How a Zeeman field on H polarizes the rest of H₂Br⁺

H₂Br⁺ lies in the yz plane, with z pointing from Br along the bisector of its two equal bonds. It has Br–H = 1.45 Å and ∠HBrH = 93°. Ĥ is the Coulomb Hamiltonian of 8 electrons (28 more are frozen) in 6 orbitals: 8a₁² 4b₂² 9a₁² 4b₁² of Hartree–Fock (RHF) in cc-pVDZ, and the 2 virtual combinations closest to the STO-3G space. Its rounded integrals define a finite-basis problem, not the continuum one. Energies are in Eh, with totals counted from E(RHF) = −2573.193 Eh. The Fock levels are 8a₁ −1.392 (83% on Br), 4b₂ −0.926 (57% on Br), 9a₁ −0.861 (79% on Br), 4b₁ −0.753 (100% on Br), 5b₂ −0.044 (57% on H) and 10a₁ 0.024 (63% on H). Percentages are uncertified weights of orbitals on sets of like atoms and, below, of vectors in excitations i → a of the RHF determinant (only the largest are listed).

ψ is the lowest of 37 ¹A₁ states (in C₂v), with energy E₀. Let O_b be the valence spin S_z on atom b, in Löwdin-orthogonalized projections of the valence STO-3G functions. Adding −εO_a to Ĥ, where a is one of the H atoms, changes ⟨O_b⟩ by εR_b to first order. Bound R_b, first when b is one of the H atoms, 2 bonds away. Bounds are rounded outwards. Widths are taken from the printed bounds; other table entries, intermediate steps and diagnostics use unrounded values.

As an exception, the self-response's ratio to the uncoupled one comes from the printed numbers. Its range is rounded outwards.

R_b = 2⟨f|K⁻¹|g⟩, where K = Ĥ − E₀, and f and g are O_aψ and O_bψ, both triplets. An untimed diagonalization, then verified, supplies ψ and the gap in K ⪰ Δ for each symmetry in which f has a part:
symmetry | states | lowest state | Δ | f consists of | ‖f‖ | ‖g‖ | ⟨f, g⟩
³A₁ | 25 | 63% 4b₂ → 5b₂ | 0.405 | 51% 4b₂ → 5b₂ and 28% 9a₁ → 10a₁ | 0.273 | 0.273 | 0.0745
³B₂ | 30 | 80% 9a₁ → 5b₂ | 0.399 | 54% 4b₂ → 10a₁ and 27% 9a₁ → 5b₂ | 0.2679 | 0.2679 | −0.0718

For any x and y, with residuals r = f − Kx and s = g − Ky, J = ⟨f, y⟩ + ⟨x, s⟩ is off by ⟨r|K⁻¹|s⟩. As ‖2K⁻¹ − 1/Δ‖ ≤ 1/Δ, R_b lies in 2J + (⟨r, s⟩ ± ‖r‖‖s‖)/Δ, summed over symmetries (Barnsley–Robinson). With x = y = 0 this is (0.07454 ± 0.2730×0.2730)/0.405 + (−0.07177 ± 0.2679×0.2679)/0.399 ≈ [−0.36, 0.37]. Taking x = f/ω, with f's mean excitation energy ω = 0.461 and 0.480, and y likewise, gives 0.0242 + (0.01055 ± 0.1027×0.1027)/0.405 + (−0.007329 ± 0.08561×0.08561)/0.399 ≈ [−0.013, 0.077]. Later rows make J stationary in larger spaces: the span of O_cψ over all atoms c, or excitations of the determinant. Widths are relative to the uncertified R_b = 0.0281.
x and y | dimension | ms | 2J | centre shift | ± | R_b | relative width | R_a
x = y = 0 | 0 | 0.5 | 0 | 0.004 | 0.364 | [−0.36, 0.37] | 2600% | [0.00, 0.73]
x ∝ f, y ∝ g | 2 | 0.6 | 0.0242 | 0.0077 | 0.0444 | [−0.013, 0.077] | 320% | [0.622, 0.712]
span of all O_cψ | 2 | 1 | 0.0242 | 0.0077 | 0.0444 | [−0.013, 0.077] | 320% | [0.622, 0.712]
singles | 6 | 0.7 | 0.025 | 0.007 | 0.073 | [−0.05, 0.11] | 569% | [0.62, 0.78]
up to doubles | 25 | 0.7 | 0.024 | 0.009 | 0.066 | [−0.04, 0.10] | 498% | [0.63, 0.77]
up to triples | 49 | 0.8 | 0.028111 | −0.000016 | 0.000263 | [0.02783, 0.02836] | 1.9% | [0.66579, 0.66633]

The 2 vectors made from the correlated ψ give an interval 1.6 times narrower than the 25 excitations of the determinant.

For all atoms, beside the uncertified sum over uncoupled RHF orbitals:
b | bonds from H | ⟨f, g⟩ | uncoupled | x ∝ f, y ∝ g | span of all O_cψ | up to triples | first of all the trial spaces to fix the sign
H | 0 | 0.1463 | 0.249 | [0.622, 0.712] | [0.622, 0.712] | [0.66579, 0.66633] | x ∝ f, y ∝ g
Br | 1 | −0.1491 | −0.249 | [−0.76, −0.64] | [−0.76, −0.64] | [−0.69441, −0.69391] | x ∝ f, y ∝ g
H | 2 | 0.0028 | 8×10⁻⁵ | [−0.013, 0.077] | [−0.013, 0.077] | [0.02783, 0.02836] | up to triples

The signs provably alternate with the number of bonds. By the best bounds on R_a, the self-response is 2.67 to 2.68 times the uncoupled one.